Temple's bound for He₂H₂⁵⁺ as a piece of the body-centred cubic lattice

Nuclei 1–4, of charges 2, 2, 1, 1, are fixed at (0,0,0), (0,0,2), (1,1,1) and (2,2,2), in units of 1.5/√3. An electron in ℝ³, at distances r₁, …, r₄ from them, has H = −½Δ − 2/r₁ − 2/r₂ − 1/r₃ − 1/r₄ in atomic units. We enclose its ground energy E from a trial function's mean ⟨H⟩ and variance σ².

Bounds are rounded outwards (lower ones down, upper ones up), and gaps come from the printed numbers. Each basis's ⟨H⟩ and Eckart's numerator are rounded up, and ρ and Eckart's denominator down.

The point group is Cs, and no two sites are equivalent. The distances, which the sums use unrounded, are
site | to 1 | to 2 | to 3 | to 4 | others' charge/distance, summed | ⟨H⟩ in its 1s orbital
1 | 0 | 1.73 | 1.5 | 3 | 2.15 | −4.14
2 | 1.73 | 0 | 1.5 | 2.45 | 2.23 | −4.22
3 | 1.5 | 1.5 | 0 | 1.5 | 3.33 | −3.42
4 | 3 | 2.45 | 1.5 | 0 | 2.15 | −2.54

The ground state has no node, so the group leaves it unchanged, and all trial functions below are invariant too. If ρ is at most the next level of that symmetry, then ⟨(H−E)(H−ρ)⟩ ≥ 0, so E ≥ ⟨H⟩ − σ²/(ρ − ⟨H⟩) once ⟨H⟩ < ρ. Birman–Schwinger with N Sturmian shells on each of the 4 sites and a bounded tail certifies these floors under the first three such levels:
N | lowest | second | third | time
2 | −5.71 | −5.49 | −3.90 | 30 ms
4 | −4.74 | −4.17 | −3.22 | 30 ms
6 | −4.62 | −3.94 | −3.15 | 90 ms
8 | −4.59 | −3.88 | −3.13 | 0.3 s
12 | −4.569 | −3.845 | −3.114 | 4.8 s
So take ρ = −3.85.

As a first trial function u, add up
e^(−0.4r₁²) + 9e^(−3r₁²);
2e^(−0.4r₂²) + 10e^(−3r₂²);
e^(−0.4r₃²) + 3e^(−3r₃²).
With T = −½Δ and V = T − H, normalized u has ⟨T⟩ = 1.635, ⟨V⟩ = 5.938, ‖Tu‖² = 9.70, 2⟨Tu,Vu⟩ = 31.68 and ⟨V²⟩ = 45.98. So ⟨H⟩ is in [−4.303, −4.302] and σ² = ‖Hu‖² − ⟨H⟩² ≈ 9.70 − 31.68 + 45.98 − 18.51, from unrounded integrals, is at most 5.50, which gives E ≥ −4.303 − 5.50/0.452 ≥ −16.5.

Now give each site Gaussians with exponents 0.08×2.5ʲ, j = 0–31 for s, 1–10 for p, 1–6 for d and 2–4 for f, and keep their combinations of that symmetry; the interval integrals take 6.5 s. Temple uses the Ritz vector, and Lehmann's bound is Temple's maximized over the basis, which grows in j or in angular momentum, whichever gives the smaller σ². The split is the percentage of σ² within 0.06 of a site, from 0.06 to 0.6, and beyond 0.6 (uncertified).
basis | size | ⟨H⟩ | σ² ≤ | split | Temple | Lehmann | its gap/(−E)
s, j≤3 | 16 | −4.314 | 3.69 | 34/53/13 | −12.27 | −11.03 | 147%
s, j≤6 | 28 | −4.486 | 2.94 | 79/15/6 | −9.11 | −7.95 | 76%
s, j≤10 | 44 | −4.493 | 0.806 | 69/10/21 | −5.75 | −5.61 | 24%
s, j≤15 | 64 | −4.493 | 0.310 | 20/26/54 | −4.98 | −4.94 | 9.8%
sp, j≤15 | 144 | −4.556 | 0.0754 | 73/6/21 | −4.67 | −4.66 | 2.3%
sp, j≤20 | 164 | −4.5568 | 0.0270 | 25/17/58 | −4.596 | −4.591 | 0.75%
spd, j≤20 | 236 | −4.55910 | 0.00714 | 78/5/17 | −4.5692 | −4.5687 | 0.21%
spd, j≤25 | 256 | −4.55910 | 0.00212 | 27/17/56 | −4.5621 | −4.5617 | 0.057%
spdf, j≤25 | 304 | −4.55918 | 0.000829 | 70/10/20 | −4.5604 | −4.5603 | 0.025%
spdf, j≤31 | 328 | −4.559187 | 0.000297 | 15/29/56 | −4.55961 | −4.55950 | 0.0069%
In the last row Temple's bound is 0.000297/0.709 ≈ 0.00042 under ⟨H⟩, and beats the Sturmian floor −4.569.

Raising the top exponent from 20 to 763 divides σ² by 3.6 and lifts Temple's bound by 3.4, while the unrounded ⟨H⟩ moves by 0.006. A missing cusp costs variance in proportion to (charge × ψ)² at the site. The best ψ has |ψ| = 0.95 at {1}, |ψ| = 1.1 at {2}, |ψ| = 0.33 at {3} and |ψ| = 0.034 at {4}, which, counting every site, predicts shares of 42%, 57%, 1% and <1%; within 0.06 of the sites, the row s, j≤6 has 43%, 56%, 1% and <1% (rounded to total 100%).

Leaving out some of the 328 functions moves the two unrounded bounds as follows:
left out | ⟨H⟩ rises by | Lehmann falls by
j>10 | 2.6×10⁻⁵ | 0.63
exponents up to 0.2 | 1.0×10⁻⁵ | 6.5×10⁻⁵
p | 0.0064 | 0.078
d | 0.0015 | 0.017
f | 8.1×10⁻⁵ | 0.0015
those on {1} | 0.084 | 0.035
those on {2} | 0.12 | 0.051
those on {3} | 0.0068 | 0.093
those on {4} | 6.7×10⁻⁵ | 0.0013

The second level's floor from N = 2, −5.49, is under E itself and can't serve as ρ. With ρ = −4.17 from N = 4, Temple's last gap would be 0.00076 in place of 0.00042. Lehmann's method with two levels under ρ = −3.12 gives E ≥ −4.55934. Its floor for the second level of this symmetry, with the second Ritz value, puts that level in [−3.82671, −3.82654], which is [0.73247, 0.73280] above E. By Eckart's inequality, at most (⟨H⟩ − E)/(ρ − E) ≤ 0.00016/0.709 ≤ 0.00023 of the last Ritz vector's squared norm lies outside the true state. Altogether −4.55934 ≤ E ≤ −4.559187.